Critical couplings of the finite-range well 1 − r⁶ in two dimensions, from Birman–Schwinger traces

In the continuum in two dimensions, H = −∇² − g v(r) (ħ = 1, mass ½), with v(r) = 1 − r⁶ for r < 1 and v = 0 beyond. Bound states with |m| = 1 appear at couplings g₁ < g₂ < …. Bound the first two from the sums Tₙ = Σⱼ gⱼ⁻ⁿ, then repeat for |m| = 2 and for |m| = 3.

Bounds are rounded outwards (lower ones down, upper ones up). Percentages come from the printed numbers.

At zero energy the radial function is r f, with f″ + 3f′/r = −g v f and f(0) = 1. It joins 1/r at r = 1 when the Jost function D(g) = f(1) + f′(1)/2 vanishes. In f = Σ(−g)ⁿfₙ, with f₀ = 1, the step from v fₙ to fₙ₊₁ turns r^p into r^(p+2)/((p + 2)(p + 4)). With D = Σ(−g)ⁿdₙ, so that dₙ₊₁ = ∫₀¹ r v fₙ dr/2:

v f₀ = 1 − r⁶
f₁ = r²/8 − r⁸/80
d₁ = 1/4 − 1/16 = 3/16 = 0.1875
v f₁ = r²/8 − 11r⁸/80 + r¹⁴/80
f₂ = r⁴/192 − 11r¹⁰/9600 + r¹⁶/23040
d₂ = 1/64 − 11/1600 + 1/2560 = 117/12800 = 0.009140625
v f₂ = r⁴/192 − 61r¹⁰/9600 + 137r¹⁶/115200 − r²²/23040
f₃ = r⁶/9216 − 61r¹²/1612800 + 137r¹⁸/41472000 − r²⁴/14376960
d₃ = 1/2304 − 61/230400 + 137/4147200 − 1/1105920 = 3341/16588800 ≈ 0.0002014009
d₄ ≈ 2.520003×10⁻⁶, d₅ ≈ 2.030453×10⁻⁸, d₆ ≈ 1.141027×10⁻¹⁰

Decimals are shown rounded, and later steps use unrounded values. D is the determinant Π(1 − g/gⱼ) of a positive kernel, so T₁ = d₁, T₂ = d₁T₁ − 2d₂, and so on by Newton's identities:

T₂ = 9/256 − 117/6400 = 27/1600 = 0.016875
T₃ = 81/25600 − 351/204800 + 3341/5529600 = 71/34560 ≈ 0.002054398
T₄ = 71/184320 − 3159/20480000 + 3341/88473600 − 184628009/18316247040000 ≈ 0.0002586343
T₅ ≈ 0.00003274311, T₆ ≈ 4.149609×10⁻⁶

Positivity means Tₙ^(−1/n) < g₁ < Tₙ₋₁/Tₙ. By Bonferroni's inequalities, the first zero of D cut off at order n is a lower bound for odd n and an upper one for even n. A validated node count gives 7.8886609 < g₁ < 7.8886610, and brackets give each printed bound's relative error, from the middle of that interval.

n | Tₙ^(−1/n) | Tₙ₋₁/Tₙ | zero at order n
1 | 5.33 (32%) | none | 5.33 (32%)
2 | 7.69 (2.5%) | 11.12 (41%) | none
3 | 7.866 (0.29%) | 8.22 (4.2%) | 7.77 (1.5%)
4 | 7.8854 (0.041%) | 7.944 (0.70%) | 7.8965 (0.099%)
5 | 7.88816 (0.0064%) | 7.899 (0.13%) | 7.88831 (0.0044%)
6 | 7.888579 (0.0010%) | 7.8907 (0.026%) | 7.888673 (0.00015%)

Four traces also define a 2×2 Ritz problem, (T₁ − gT₂)(T₃ − gT₄) = (T₂ − gT₃)², or g² − 96.07927g + 697.9357 = 0. Its roots G₁ ≈ 7.91644 and G₂ ≈ 88.163 give g₁ ≤ 7.917, 2.0 times closer than T₃/T₄, and g₂ ≤ 88.2. Taking G₂⁻⁴ ≈ 1.66×10⁻⁸ out of T₄ raises that trace's bound from 7.88548 to g₁ ≥ 7.88561, which removes 4.1% of its error. Taking G₁⁻² ≈ 0.0159566 out of T₂ gives g₂ ≥ 32.9, which is 17% below the node count's g₂ ≈ 39.699.

For |m| = 2, the divisor is (p + 2)(p + 6) and D = f(1) + f′(1)/4:
v f₀ = 1 − r⁶
f₁ = r²/12 − r⁸/96
d₁ = 1/8 − 1/32 = 3/32 = 0.09375
v f₁ = r²/12 − 3r⁸/32 + r¹⁴/96
f₂ = r⁴/384 − 3r¹⁰/4480 + r¹⁶/30720
d₂ = 1/192 − 3/1280 + 1/6144 = 31/10240 ≈ 0.003027344
v f₂ = r⁴/384 − 11r¹⁰/3360 + 151r¹⁶/215040 − r²²/30720
f₃ = r⁶/23040 − 11r¹²/645120 + 151r¹⁸/85155840 − r²⁴/20643840
d₃ = 1/9216 − 11/161280 + 151/15482880 − 1/2949120 = 3079/61931520 ≈ 0.00004971620
d₄ ≈ 4.949698×10⁻⁷
T₂ = 9/1024 − 31/5120 = 7/2560 = 0.002734375
T₃ = 21/81920 − 93/327680 + 3079/20643840 = 157/1290240 ≈ 0.0001216828
T₄ = 157/13762560 − 217/26214400 + 3079/660602880 − 6546109/3306317414400 ≈ 5.810883×10⁻⁶
Then g² − 195.8957g + 3631.593 = 0, so 20.368 ≤ g₁ ≤ 20.74 and, from T₂, 49.5 ≤ g₂ ≤ 176.

For |m| = 3, the divisor is (p + 2)(p + 8) and D = f(1) + f′(1)/6:
v f₀ = 1 − r⁶
f₁ = r²/16 − r⁸/112
d₁ = 1/12 − 1/48 = 1/16 = 0.0625
v f₁ = r²/16 − r⁸/14 + r¹⁴/112
f₂ = r⁴/640 − r¹⁰/2240 + r¹⁶/39424
d₂ = 1/384 − 1/840 + 1/10752 = 27/17920 ≈ 0.001506696
v f₂ = r⁴/640 − 9r¹⁰/4480 + 93r¹⁶/197120 − r²²/39424
f₃ = r⁶/46080 − r¹²/107520 + 31r¹⁸/28385280 − r²⁴/28385280
d₃ = 1/23040 − 1/35840 + 31/7096320 − 1/5677056 = 559/28385280 ≈ 0.00001969331
d₄ ≈ 1.626039×10⁻⁷
T₂ = 1/256 − 27/8960 = 1/1120 ≈ 0.0008928571
T₃ = 1/17920 − 27/286720 + 559/9461760 = 7/337920 ≈ 0.00002071496
T₄ = 7/5406720 − 27/20070400 + 559/454164480 − 26881/41328967680 = 2281/4305100800 ≈ 5.298366×10⁻⁷
Then g² − 332.5683g + 11317.23 = 0, so 37.06 ≤ g₁ ≤ 38.5 and, from T₃, 68.0 ≤ g₂ ≤ 295.

In these two cases node counts give g₁ ≈ 20.421 and 37.318, and g₂ ≈ 64.652 and 93.854, so g₂/g₁ goes from 5.03 to 3.17 and 2.51. Bargmann's 1/T₁ now falls short of g₁ by 48% and 57%, and T₂^(−1/2) by 6.4% and 10%. These intervals don't order the second |m| = 1 level and the first |m| = 3 level, which the node count puts at g ≈ 39.699 and 37.318.